Local energies for the quantum Fredrickson–Andersen model on an octahedron

The bonds ⟨ij⟩ are 1–2, 1–3, 1–4, 1–5, 2–3, 2–4, 2–6, 3–5, 3–6, 4–5, 4–6, 5–6. Each site is 0 or 1 (excited, at energy δ), and at least one is excited. A site flips with amplitude −g times its number of excited neighbours. Enclose the lowest eigenvalue E₀ for
  (a) g = 1; δ = 3
  (b) g = 3; δ = 4
  (c) g = 2; δ = 1

Bounds are rounded outwards (lower ones down, upper ones up). Percentages come from the rounded numbers as printed.

(a) No off-diagonal element is positive, so by Perron–Frobenius some ground state is nonnegative and has every symmetry. Up to the site permutations (1 2 3 6 5 4), (1 6) and (1 2 6 5), the amplitudes (with their weights) are ψ₁ on 100000 (6), ψ₂ on 110000 (12), ψ₃ on 100001 (3), ψ₄ on 111000 (8), ψ₅ on 110010 (12), ψ₆ on 111100 (12), ψ₇ on 110011 (3), ψ₈ on 111110 (6), ψ₉ on 111111 (1). The weight w counts the configurations that share an amplitude. H is symmetric for the squared norm Σ wψ², and ⟨H⟩ = Σ wψ(Hψ)/Σ wψ². On the amplitudes, H acts as
  (Hψ)₁ = 3ψ₁ − 4ψ₂
  (Hψ)₂ = −2ψ₁ + 6ψ₂ − 4ψ₄ − 2ψ₅
  (Hψ)₃ = 6ψ₃ − 8ψ₅
  (Hψ)₄ = −6ψ₂ + 9ψ₄ − 6ψ₆
  (Hψ)₅ = −2ψ₂ − 2ψ₃ + 9ψ₅ − 6ψ₆ − 2ψ₇
  (Hψ)₆ = −4ψ₄ − 6ψ₅ + 12ψ₆ − 6ψ₈
  (Hψ)₇ = −8ψ₅ + 12ψ₇ − 8ψ₈
  (Hψ)₈ = −12ψ₆ − 4ψ₇ + 15ψ₈ − 4ψ₉
  (Hψ)₉ = −24ψ₈ + 18ψ₉
The row sums are −1, −2, −2, −3, −3, −4, −4, −5, −6, so E₀ ≥ −6 (Gershgorin).

For any positive ψ, the lowest level is a weighted average of the entry-by-entry ratios Hψ/ψ, as the overlap of ψ with that nonnegative ground state shows. So the least ratio is a lower bound (Barta), while ⟨H⟩ is an upper bound. ψ = (6, 9, 11, 12, 13, 15, 16, 18, 20) gives Hψ = (−18, −32, −38, −36, −45, −54, −56, −54, −72), with ratios of about −3, −3.56, −3.45, −3, −3.46, −3.6, −3.5, −3, −3.6. The least gives E₀ ≥ −18/5 = −3.6, and ⟨H⟩ = (−648 − 3456 − 1254 − 3456 − 7020 − 9720 − 2688 − 5832 − 1440)/(216 + 972 + 363 + 1152 + 2028 + 2700 + 768 + 1944 + 400) ≤ −3.3684.

ψ = (15, 24, 30, 31, 35, 40, 43, 47, 53) gives Hψ = (−51, −80, −100, −105, −119, −136, −140, −159, −174), with ratios of about −3.4, −3.33, −3.33, −3.39, −3.4, −3.4, −3.26, −3.38, −3.28. The least gives E₀ ≥ −17/5 = −3.4, and ⟨H⟩ = (−4590 − 23040 − 9000 − 26040 − 49980 − 65280 − 18060 − 44838 − 9222)/(1350 + 6912 + 2700 + 7688 + 14700 + 19200 + 5547 + 13254 + 2809) = −8335/2472 ≤ −3.3717.

Hence −3.4 ≤ E₀ ≤ −3.3717, a gap of 0.44% of the trial energy's depth below the best unsymmetrized configuration (at 3). Numerically (uncertified) E₀ ≈ −3.3719, so the lower bound has over 99% of the slack.

(b) Now
  (Hψ)₁ = 4ψ₁ − 12ψ₂
  (Hψ)₂ = −6ψ₁ + 8ψ₂ − 12ψ₄ − 6ψ₅
  (Hψ)₃ = 8ψ₃ − 24ψ₅
  (Hψ)₄ = −18ψ₂ + 12ψ₄ − 18ψ₆
  (Hψ)₅ = −6ψ₂ − 6ψ₃ + 12ψ₅ − 18ψ₆ − 6ψ₇
  (Hψ)₆ = −12ψ₄ − 18ψ₅ + 16ψ₆ − 18ψ₈
  (Hψ)₇ = −24ψ₅ + 16ψ₇ − 24ψ₈
  (Hψ)₈ = −36ψ₆ − 12ψ₇ + 20ψ₈ − 12ψ₉
  (Hψ)₉ = −72ψ₈ + 24ψ₉
The row sums are −8, −16, −16, −24, −24, −32, −32, −40, −48, so E₀ ≥ −48.

ψ = (1, 1, 2, 2, 2, 3, 3, 4, 5) gives Hψ = (−8, −34, −32, −48, −66, −84, −96, −124, −168), with ratios −8, −34, −16, −24, −33, −28, −32, −31, −33.6. The least gives E₀ ≥ −34, and ⟨H⟩ = (−48 − 408 − 192 − 768 − 1584 − 3024 − 864 − 2976 − 840)/(6 + 12 + 12 + 32 + 48 + 108 + 27 + 96 + 25) = −1784/61 ≤ −29.2459.

ψ = (2, 3, 5, 5, 7, 9, 11, 13, 17) gives Hψ = (−28, −90, −128, −156, −192, −276, −304, −400, −528), with ratios of about −14, −30, −25.6, −31.2, −27.43, −30.67, −27.64, −30.77, −31.06. The least gives E₀ ≥ −156/5 = −31.2, and ⟨H⟩ = (−336 − 3240 − 1920 − 6240 − 16128 − 29808 − 10032 − 31200 − 8976)/(24 + 108 + 75 + 200 + 588 + 972 + 363 + 1014 + 289) ≤ −29.6944.

Hence −31.2 ≤ E₀ ≤ −29.6944, a gap of 4.5% of the trial energy's depth below the best unsymmetrized configuration (at 4). Numerically E₀ ≈ −29.8278, so the lower bound has 91% of the slack.

(c) Now
  (Hψ)₁ = ψ₁ − 8ψ₂
  (Hψ)₂ = −4ψ₁ + 2ψ₂ − 8ψ₄ − 4ψ₅
  (Hψ)₃ = 2ψ₃ − 16ψ₅
  (Hψ)₄ = −12ψ₂ + 3ψ₄ − 12ψ₆
  (Hψ)₅ = −4ψ₂ − 4ψ₃ + 3ψ₅ − 12ψ₆ − 4ψ₇
  (Hψ)₆ = −8ψ₄ − 12ψ₅ + 4ψ₆ − 12ψ₈
  (Hψ)₇ = −16ψ₅ + 4ψ₇ − 16ψ₈
  (Hψ)₈ = −24ψ₆ − 8ψ₇ + 5ψ₈ − 8ψ₉
  (Hψ)₉ = −48ψ₈ + 6ψ₉
The row sums are −7, −14, −14, −21, −21, −28, −28, −35, −42, so E₀ ≥ −42.

ψ = (1, 1, 1, 2, 2, 3, 3, 4, 6) gives Hψ = (−7, −26, −30, −42, −50, −76, −84, −124, −156), with ratios of about −7, −26, −30, −21, −25, −25.33, −28, −31, −26. The least gives E₀ ≥ −31, and ⟨H⟩ = (−42 − 312 − 90 − 672 − 1200 − 2736 − 756 − 2976 − 936)/(6 + 12 + 3 + 32 + 48 + 108 + 27 + 96 + 36) = −1215/46 ≤ −26.4130.

ψ = (1, 2, 3, 4, 5, 7, 8, 11, 16) gives Hψ = (−15, −52, −74, −96, −121, −196, −224, −305, −432), with ratios of about −15, −26, −24.67, −24, −24.2, −28, −28, −27.73, −27. The least gives E₀ ≥ −28, and ⟨H⟩ = (−90 − 1248 − 666 − 3072 − 7260 − 16464 − 5376 − 20130 − 6912)/(6 + 48 + 27 + 128 + 300 + 588 + 192 + 726 + 256) ≤ −26.9564.

Hence −28 ≤ E₀ ≤ −26.9564, a gap of 3.7% of the trial energy's depth below the best unsymmetrized configuration (at 1). Numerically E₀ ≈ −27.0605, so the lower bound has 90% of the slack.